Lower bounds from smaller clusters, for t K⁺ μ⁻ μ⁻

Four point charges move in continuous three-dimensional space, with H = Σ pᵢ²/2mᵢ + Σᵢ<ⱼ qᵢqⱼ/rᵢⱼ and ħ = 1. Particles 1 to 4 are t, K⁺, μ⁻, μ⁻, with charges +1, +1, −1, −1 and masses 26.58, 4.672, 1, 1 in muon masses, so that energies are in muonic hartree. Only Coulomb forces act, and nothing decays. E is the bottom of the spectrum, at zero total momentum, with identical particles symmetric in space. Labels such as 13 name groups of particles. Bound E by splitting H.

Bounds are rounded outwards (lower ones down, upper ones up). Gaps, and percentages of them, come from the printed numbers.

If H is split into pieces, E is at least the sum of their ground energies. An attraction −g/r with kinetic energy νk²/2, where the momentum k is conjugate to the separation, has the ground energy −g²/(2ν). An isolated pair has ν = 1/mᵢ + 1/mⱼ:
attracting pairs | g | ν | energy alone
13, 14 | 1 | 1/26.58 + 1 | −0.4819
23, 24 | 1 | 1/4.672 + 1 | −0.4118

Drop the repulsions (12, 34) and divide each particle's kinetic energy equally among its attractions. Rounded down, the pairs get ν₁₃ = ν₁₄ = 0.5188; ν₂₃ = ν₂₄ = 0.6070, so E ≥ −½[2 × 1/0.5188 + 2 × 1/0.6070] ≥ −3.5750. Better, particle 1 gives 0.5 to 13 and 0.5 to 14; 2 gives 0.5 to 23 and 0.5 to 24; 3 gives 0.54 to 13 and 0.46 to 23; 4 gives 0.54 to 14 and 0.46 to 24. Then ν₁₃ = ν₁₄ = 0.5588; ν₂₃ = ν₂₄ = 0.5670, and E ≥ −½[2 × 1/0.5588 + 2 × 1/0.5670] ≥ −3.5533.

At zero total momentum p₁ can be eliminated, and any combination Σcₙpₙ with cⱼ − cᵢ = 1 (and c₁ = 0) is conjugate to the separation of i and j. A semidefinite program picks
k₁₃ = 0.233p₂ + p₃ + 0.105p₄, ν₁₃ = 0.693
k₁₄ = 0.233p₂ + 0.105p₃ + p₄, ν₁₄ = 0.693
k₂₃ = −0.343p₂ + 0.657p₃ − 0.109p₄, ν₂₃ = 0.749
k₂₄ = −0.343p₂ − 0.109p₃ + 0.657p₄, ν₂₄ = 0.749
To three decimals, Σνk² is 0.251p₂² + 1.033p₃² + 1.033p₄² + 0.075p₂·p₃ + 0.075p₂·p₄ + 0.077p₃·p₄, and twice the kinetic energy is 0.252p₂² + 1.038p₃² + 1.038p₄² + 0.075p₂·p₃ + 0.075p₂·p₄ + 0.075p₃·p₄. Unrounded, the latter minus the former is positive semidefinite. So E ≥ −½[2 × 1/0.693 + 2 × 1/0.749] ≥ −2.7782.

A triple can also keep part of a repulsion. Each takes a positive part of the kinetic form, which fixes its three ν (rounded here, with their shares of the isolated values; the rest of each is spent in triples that lack that pair). Its energy is at least inf (hφ)/φ for its Hamiltonian h and any φ > 0 (Barta). Here log φ is a polynomial of 255 terms in compactified distances, and Bernstein expansions verify the infimum. With optimized shares:
134: potential −0.47/r₁₃ − 0.47/r₁₄ + 0.51/r₃₄, with ν₁₃ = 0.3631 (35%), ν₁₄ = 0.3631 (35%), ν₃₄ = 0.3674 (18%). Its pair 13 alone would have −0.3042, and the triple is above −0.30758.
234: potential −0.43/r₂₃ − 0.43/r₂₄ + 0.49/r₃₄, with ν₂₃ = 0.3785 (31%), ν₂₄ = 0.3785 (31%), ν₃₄ = 0.0789 (3.9%). Its pair 23 alone would have −0.2443, and the triple is above −0.24698.
123 (and likewise 124): potential −0.53/r₁₃ − 0.57/r₂₃ + 0.5/r₁₂, with ν₁₃ = 0.5968 (58%), ν₂₃ = 0.6778 (56%), ν₁₂ = 0.0118 (4.7%). Its pair 23 alone would have −0.2397, and the triple is above −0.29983.
So E ≥ −0.30758 − 0.24698 − 2 × 0.29983 ≥ −1.1543.

Alternatively, keep all six forces. At each distance R of its nuclei, a hydrogen molecule's electrons lie above the clamped curve W(R), which includes 1/R and is bounded below separately. Let −ε(s) be the resulting lower bound on the nuclear motion sk²/2 + W, so that ε(0) = 1.1746. Let 3 and 4 play the molecule's electrons, with an inverse mass of at least a = 1, and keep only the relative motion of 1 and 2, whose inverse masses, rounded down, add up to ν = 0.25162. Scaling gives s = ν/a ≥ 0.25, and E ≥ −ε/a = −1.0509/1 ≥ −1.0509. Better, give a share θ of the whole potential to this molecule, with a = 0.9988, and the rest to a second, of opposite charges, in which 1 and 2 play the electrons, with inverse mass b = 0.03762. What is left lets the nuclei vibrate with s = (0.25162 − 2b)/a ≥ 0.17 and (2 − 2a)/b ≥ 0.063. So E ≥ −1.0681θ²/a − 1.1050(1 − θ)²/b, whose maximum, near θ = 0.965, is at least −1.0319.

From above, 200 correlated Gaussians give E ≤ −0.9591, in ball arithmetic. Relative to that energy:
pieces | E ≥ | gap | seconds
pairs, equal shares | −3.5750 | 273% | –
pairs, tuned shares | −3.5533 | 270% | –
pairs, mixed momenta | −2.7782 | 190% | 0.04
triples | −1.1543 | 20% | 92
one hydrogen molecule | −1.0509 | 9.6% | –
two hydrogen molecules | −1.0319 | 7.6% | –
Thus −1.0319 ≤ E ≤ −0.9591, from the row for two hydrogen molecules. Triples close 89% of the gap that pairs leave.

The rest is uncertified. The triples' own trial energies add up to −1.1464, so up to about 4.0% of their gap comes from bounding them, and the rest from the splitting. With the repulsions dropped, the best triples would give about −2.65. In the Gaussian state the repulsion is 0.494 (12) and 0.446 (34), or 52% of the pairs' gap of 1.8191. Each triple's mean in that state exceeds its bound. The last column is the loss, relative to |E|, of the best splitting without that triple and its copies.
triple | mean | excess, over all copies | loss without it
134 | −0.23988 | 0.06770 | 18%
234 | −0.17469 | 0.07229 | 16%
123 (×2) | −0.27227 | 0.05512 | 84%

The relaxations' optimal ⟨1/r⟩, beside the Gaussian state's:
pairs | coupling | pairs' optimum | triples' optimum | Gaussians
12 | +1 | dropped | 0.45 | 0.494
13, 14 | −1 | 1.44 | 0.79 | 0.760
23, 24 | −1 | 1.34 | 0.72 | 0.669
34 | +1 | dropped | 0.26 | 0.446